A rotor, row by row in Fourier space

(a) A particle on a ring has H = p² + V on 2π-periodic functions, with p = −i d/dθ and V = −2 cos θ. Enclose its lowest energy E₀.
(b) As in (a), with H = (p − 1/4)² + V.

Bounds are rounded outwards (lower ones down, upper ones up). Gaps and percentages come from the rounded numbers as printed.

(a) On e^(inθ), H has the diagonal dₙ = n², with −1 at distance 1. For weights wₙ > 0, 2|ab| ≤ ta² + b²/t with t = wₘ/wₙ on each link shows that H ≥ E if (dₙ − E)wₙ ≥ Σ|Hₙₘ|wₘ, summed over m ≠ n, in every row. Start from w = 1 and raise the weights to the least integers that work.

For E = −5/4 the weights are 3, 5, 3 at n = −1, …, 1, and by symmetry half the rows suffice:
  n = 0: (5/4)·5 = 25/4 ≥ (3 + 3) = 6
  n = 1: (9/4)·3 = 27/4 ≥ (5 + 1) = 6
Further out w = 1, the left side is at least 21/4 and the right at most 4. So E₀ ≥ −5/4 = −1.25.

For E = −11/10 the weights are 3, 11, 20, 11, 3 at n = −2, …, 2, and by symmetry half the rows suffice:
  n = 0: (11/10)·20 = 22 ≥ (11 + 11) = 22
  n = 1: (21/10)·11 = 231/10 ≥ (20 + 3) = 23
  n = 2: (51/10)·3 = 153/10 ≥ (11 + 1) = 12
Further out w = 1, the left side is at least 101/10 and the right at most 4. So E₀ ≥ −11/10 = −1.1.

The amplitudes 1, 4, 8, 4, 1 from n = −2 give E₀ ≤ [4 + 16 + 16 + 4 − 2(4 + 32 + 32 + 4)]/(1 + 16 + 64 + 16 + 1) = −52/49 < −1.061.

So −1.100 ≤ E₀ ≤ −1.061, a gap of 4.2% of the zero-point energy (0.930). Numerically (uncertified) E₀ ≈ −1.0701. On the same scale the lower bounds −1.250 and −1.100 miss it by 19% and 3.2%, and the upper by 0.98%.

(b) On e^(inθ), H has the diagonal dₙ = (n − 1/4)², with −1 at distance 1.

For E = −5/4 the weights are 2, 4, 3 at n = −1, …, 1:
  n = −1: (45/16)·2 = 45/8 ≥ (1 + 4) = 5
  n = 0: (21/16)·4 = 21/4 ≥ (2 + 3) = 5
  n = 1: (29/16)·3 = 87/16 ≥ (4 + 1) = 5
Further out w = 1, the left side is at least 69/16 and the right at most 4. So E₀ ≥ −5/4 = −1.25.

For E = −11/10 the weights are 2, 8, 19, 14, 4 at n = −2, …, 2:
  n = −2: (493/80)·2 = 493/40 ≥ (1 + 8) = 9
  n = −1: (213/80)·8 = 213/10 ≥ (2 + 19) = 21
  n = 0: (93/80)·19 = 1767/80 ≥ (8 + 14) = 22
  n = 1: (133/80)·14 = 931/40 ≥ (19 + 4) = 23
  n = 2: (333/80)·4 = 333/20 ≥ (14 + 1) = 15
Further out w = 1, the left side is at least 693/80 and the right at most 5. So E₀ ≥ −11/10 = −1.1.

The amplitudes 1, 4, 11, 8, 2 from n = −2 give E₀ ≤ [81/16 + 25 + 121/16 + 36 + 49/4 − 2(4 + 44 + 88 + 16)]/(1 + 16 + 121 + 64 + 4) = −1745/1648 < −1.0588.

So −1.1000 ≤ E₀ ≤ −1.0588, a gap of 4.4% of the zero-point energy (0.933). Numerically (uncertified) E₀ ≈ −1.06748. On the same scale the lower bounds −1.2500 and −1.1000 miss it by 20% and 3.5%, and the upper by 0.93%.